Casimir bounds for spins 1/2 and 1 on a polyhedron of 6 triangles, 4 quadrilaterals and 3 hexagons

Sites 1, 2, 4, 5, 6, 8, 10, 11, 13, 15 have spin s = 1; sites 3, 7, 9, 12, 14 have spin s = 1/2. H = Σ J Sᵢ·Sⱼ over 26 bonds:
J = 2 on 1–2, 1–10, 2–11, 4–5, 4–15, 5–6, 6–8, 6–15, 8–10, 10–11, 11–13, 13–15
J = 1 on 1–3, 2–3, 3–4, 3–5, 6–7, 7–8, 8–9, 9–10, 11–12, 12–13, 13–14, 14–15
J = −1 on 7–14, 9–12
Bound E₀, the lowest of its 1,889,568 energies, by splitting H into solvable pieces.

Bounds, including those in the coupled state's steps, are rounded outwards (lower ones down, upper ones up). Gaps, the slack and its shares come from the printed numbers.

If H is a sum of pieces, E₀ is at least the sum of their lowest eigenvalues. S(A) sums the spins on the sites A, so S(A)² = Σ s(s+1) + 2Σ Sᵢ·Sⱼ. Two such spins of sizes a and b, coupled to c (written a ⊗ b → c), have S(A)·S(B) = [c(c+1) − a(a+1) − b(b+1)]/2. Images are under the 4 symmetries generated by (1 5)(2 4)(6 10)(7 9)(11 15)(12 14) and (1 4)(2 5)(6 11)(7 12)(8 13)(9 14)(10 15).

Minimizing each bond, E₀ ≥ −12×2×1×(1 + 1) − 12×(1/2)×(1 + 1) − 2×(1/2)×(1/2) = −60.5. That would need S₆·S(5,7,8,15) = −3×2 − 1 = −7, below its minimum −4.5.

A star is a site with some of its neighbours. A linear program shares the couplings among stars:
  S₆·S(5,7,8,15) ≥ −1×(7/2 + 1) = −4.5; likewise S₁₀·S(1,8,9,11), S₁₁·S(2,10,12,13) and S₁₅·S(4,6,13,14)
  S₈·S(6,7,9,10) ≥ −1×(3 + 1) = −4; likewise S₁₃·S(11,12,14,15)
  S₁·S(2,3,10) ≥ −1×(5/2 + 1) = −3.5; likewise S₂·S(1,3,11), S₄·S(3,5,15) and S₅·S(3,4,6)
  −S₇·S₁₄ ≥ −(1/2)×(1/2) = −0.25; likewise S₉·S₁₂
Pairs in several pieces get their full J: 2×1 = 2 on 1–2, 1–10, 6–8, 6–15 (and pairs equivalent by symmetry). So E₀ ≥ −4×4.5 − 2×4 − 4×3.5 − 2×0.25 = −40.5. No weights do better: ⟨Sᵢ·Sⱼ⟩ = −1.875 on 1–2; −0.625 on 1–3; −1 on 1–10, 6–8, 7–8; −0.5 on 6–7; −2 on 6–15; 0.25 on 7–14 (and images) obeys all such inequalities at this energy. But it makes S(1,2,3)² = 4.75 + 2×(−1.875 − 2×0.625) = −1.5, below its minimum 0.75.

Adding triangles:
  S₁·S(2,3,10) ≥ −1×(5/2 + 1) = −3.5; likewise S₂·S(1,3,11), S₄·S(3,5,15) and S₅·S(3,4,6)
  S₆·S(5,8,15) ≥ −1×(3 + 1) = −4; likewise S₁₀·S(1,8,11), S₁₁·S(2,10,13) and S₁₅·S(4,6,13)
  0.5 S(6,7,8)² ≥ 0.5×(1/2)×(3/2) = 0.375; likewise S(8,9,10)², S(11,12,13)² and S(13,14,15)²
  −S₇·S₁₄ ≥ −(1/2)×(1/2) = −0.25; likewise S₉·S₁₂
Pairs in several pieces get their full J: 2×1 = 2 on 1–2, 1–10, 6–8, 6–15 (and pairs equivalent by symmetry). Subtract the squares' s(s+1) terms, 4×2 + 2×0.75 = 9.5. So E₀ ≥ −4×3.5 − 4×4 + 4×0.375 − 2×0.25 − 9.5 = −38.5. Bicliques such as S(1,11)·S(2,10) gain nothing.

S(A)², S(B)² and S(A)·S(B) commute, so mixed pieces are solvable too, bonded or not:
  −0.33 S₃·S(1,2,10,11) + 0.05 S(1,2,10,11)² is least at 1/2 ⊗ 1 → 3/2: −0.33×0.5 + 0.05×2 = −0.065 [2 images]
  0.95 S₁·S(2,3,10) + 0.19 S(2,3,10)² is least at 1 ⊗ 5/2 → 3/2: 0.95×(−3.5) + 0.19×8.75 = −1.6625 [4 images]
  0.95 S₆·S(5,8,15) ≥ −0.95×1×(3 + 1) = −3.8; likewise S₁₀·S(1,8,11), S₁₁·S(2,10,13) and S₁₅·S(4,6,13)
  0.5 S(6,7,8)² ≥ 0.5×(1/2)×(3/2) = 0.375; likewise S(8,9,10)², S(11,12,13)² and S(13,14,15)²
  −0.48 S₁·S₁₁ ≥ −0.48×1×1 = −0.48; likewise S₂·S₁₀, S₄·S₆ and S₅·S₁₅
  −0.05 S₃·S₆ ≥ −0.05×(1/2)×1 = −0.025; likewise S₃·S₁₀, S₃·S₁₁ and S₃·S₁₅
  0.05 S₆·S₈ ≥ −0.05×1×(1 + 1) = −0.1; likewise S₈·S₁₀, S₁₁·S₁₃ and S₁₃·S₁₅
  −S₇·S₁₄ ≥ −(1/2)×(1/2) = −0.25; likewise S₉·S₁₂
Pairs in several pieces get their full J: 2×0.95 + 0.1 = 2 on 1–2, 1–10, 6–15; 0.95 + 0.38 − 0.33 = 1 on 1–3; 0.38 + 0.1 − 0.48 = 0 on 1–11; 0.38 − 0.05 − 0.33 = 0 on 3–6; 1 + 0.95 + 0.05 = 2 on 6–8 (and pairs equivalent by symmetry). Subtract the squares' s(s+1) terms, 2.76×0.75 + 5.92×2 = 13.91. So E₀ ≥ −2×0.065 − 4×1.6625 − 4×3.8 + 4×0.375 − 4×0.48 − 4×0.025 − 4×0.1 − 2×0.25 − 13.91 = −37.31.

Any state's mean energy bounds E₀ from above. A collinear state with 2, 4, 6, 10, 13 down frustrates 1–3, 3–5, 7–8, 8–9, 11–12, 14–15 and gives −12×2 − 6×0.5 − 2×0.25 + 6×0.5 = −24.5. In a coupled state Sᵢ acts as gᵢS(A) (projection theorem), with g = 1 at first. Joining A to B adds the energy K times the product S(A)·S(B), where K = Σ J gᵢgⱼ over the bonds between them:
  Align S(1,11) to 2: g = 1/2.
  Align S(3,4,6) to 5/2: g = 1/5 for s = 1/2 and 2/5 for s = 1, inner bonds 1×0.5 = 0.5.
  Align S(7,12,14) to 3/2: g = 1/3, inner bonds −1×0.25 = −0.25.
  S(1,11) with S₂, 2 ⊗ 1 → 1: product (2 − 6 − 2)/2 = −3, K = 2×2×(1/2) = 2, energy −6; g scales by (6 − 3)/2 = 3/2 and −1/2.
  S(1,2,11) with S₈, 1 ⊗ 1 → 2: product (6 − 2 − 2)/2 = 1, K = 0, energy 0; g scales by 1/2 and 1/2.
  S(3,4,6) with S₅, 5/2 ⊗ 1 → 3/2: product (3.75 − 8.75 − 2)/2 = −3.5, K = 1×(1/5) + 2×2×(2/5) = 1.8, energy −6.3; g scales by (8.75 − 3.5)/3.75 = 7/5 and −2/5.
  S(1,2,8,11) with S₁₀, 2 ⊗ 1 → 1: product (2 − 6 − 2)/2 = −3, K = 2×2×(3/8) + 2×(1/2) = 2.5, energy −7.5; g scales by (6 − 3)/2 = 3/2 and −1/2.
  S(1,2,8,10,11) with S₁₅, 1 ⊗ 1 → 2: product (6 − 2 − 2)/2 = 1, K = 0, energy 0; g scales by 1/2 and 1/2.
  S(3,4,5,6) with S₁₃, 3/2 ⊗ 1 → 5/2: product (8.75 − 3.75 − 2)/2 = 1.5, K = 0, energy 0; g scales by (3.75 + 1.5)/8.75 = 3/5 and 2/5.
  S(1,2,8,10,11,15) with S(3,4,5,6,13), 2 ⊗ 5/2 → 1/2: product (0.75 − 6 − 8.75)/2 = −7, K = 1×(21/125)×(9/32) + 1×(−3/16)×(21/125) + 2×(42/125)×(3/8) + 2×(9/32)×(2/5) + 2×2×(42/125)×(1/2) + 2×(2/5)×(1/2) = 6259/4000, energy < −10.953; g scales by (6 − 7)/0.75 = −4/3 and 7/3.
  S(1…6,8,10,11,13,15) with S(7,12,14), 1/2 ⊗ 3/2 → 1: product (2 − 0.75 − 3.75)/2 = −1.25, K = 1×(1/3)×(98/125) + 1×(−1/2)×(1/3) + 1×(−3/8)×(1/3) + 2×1×(1/3)×(14/15) + 1×(−2/3)×(1/3) = 1109/3000, energy < −0.462; g scales by (0.75 − 1.25)/2 = −1/4 and 5/4.
  S(1…8,10…15) with S₉, 1 ⊗ 1/2 → 3/2: product (3.75 − 2 − 0.75)/2 = 0.5, K = 1×(1/8) + 1×(−1/12) − 1×(5/12) = −0.375, energy −0.1875.
So E₀ ≤ 0.5 − 0.25 − 6 − 6.3 − 7.5 − 10.953 − 0.462 − 0.1875 < −31.152, with S = 3/2.

method | certified E₀ | relative gap to −32.987
26 bonds | ≥ −60.500 | 83%
+ 109 stars | ≥ −40.500 | 23%
+ 6 triangles | ≥ −38.500 | 17%
+ 4 bicliques | ≥ −38.500 | 17%
28 pieces as above | ≥ −37.310 | 13%
best mixed pieces found on pairs, ≤ 6 connected sites, stars or bicliques (0.3 s) | ≥ −36.569 | 11%
SDP, ⟨O†O⟩ ≥ 0 for O linear in the spins (32 moments, <0.1 s) | ≥ −50.524 | 53%
SDP, O quadratic (1349 moments, 2 s) | ≥ −33.678 | 2.1%
collinear | ≤ −24.500 | 26%
coupled | ≤ −31.152 | 5.6%
matrix-product state (80 multiplets kept, S = 3/2, 3 s) | ≤ −32.987 | 0

Uncertified ⟨Sᵢ·Sⱼ⟩, averaged over images, in the matrix-product state (coupled state in brackets): −1.505 (−1.450) on 1–2, −0.076 (−0.078) on 1–3, −1.316 (−1.300) on 1–10, −0.025 (0.016) on 6–7, −1.284 (−1.142) on 6–8, −1.190 (−1.151) on 6–15, −0.132 (−0.127) on 7–8, 0.238 (0.229) on 7–14. The last split's slack, −32.987 + 37.31 = 4.323, divides among its pieces by how far their means in that state (from unrounded correlations) exceed their minima:
piece | mean | minimum | share with images
0.5 S(6,7,8)² | 0.934 | 0.375 | 52%
0.95 S₆·S(5,8,15) | −3.60 | −3.8 | 19%
0.95 S₁·S(2,3,10) + 0.19 S(2,3,10)² | −1.514 | −1.6625 | 14%
−0.33 S₃·S(1,2,10,11) + 0.05 S(1,2,10,11)² | 0.09 | −0.065 | 7%
0.05 S₆·S₈ | −0.064 | −0.1 | 3%
−0.48 S₁·S₁₁ | −0.451 | −0.48 | 3%
−0.05 S₃·S₆ | −0.001 | −0.025 | 2%
−S₇·S₁₄ | −0.238 | −0.25 | 1%
Rounding makes the shares total 101%.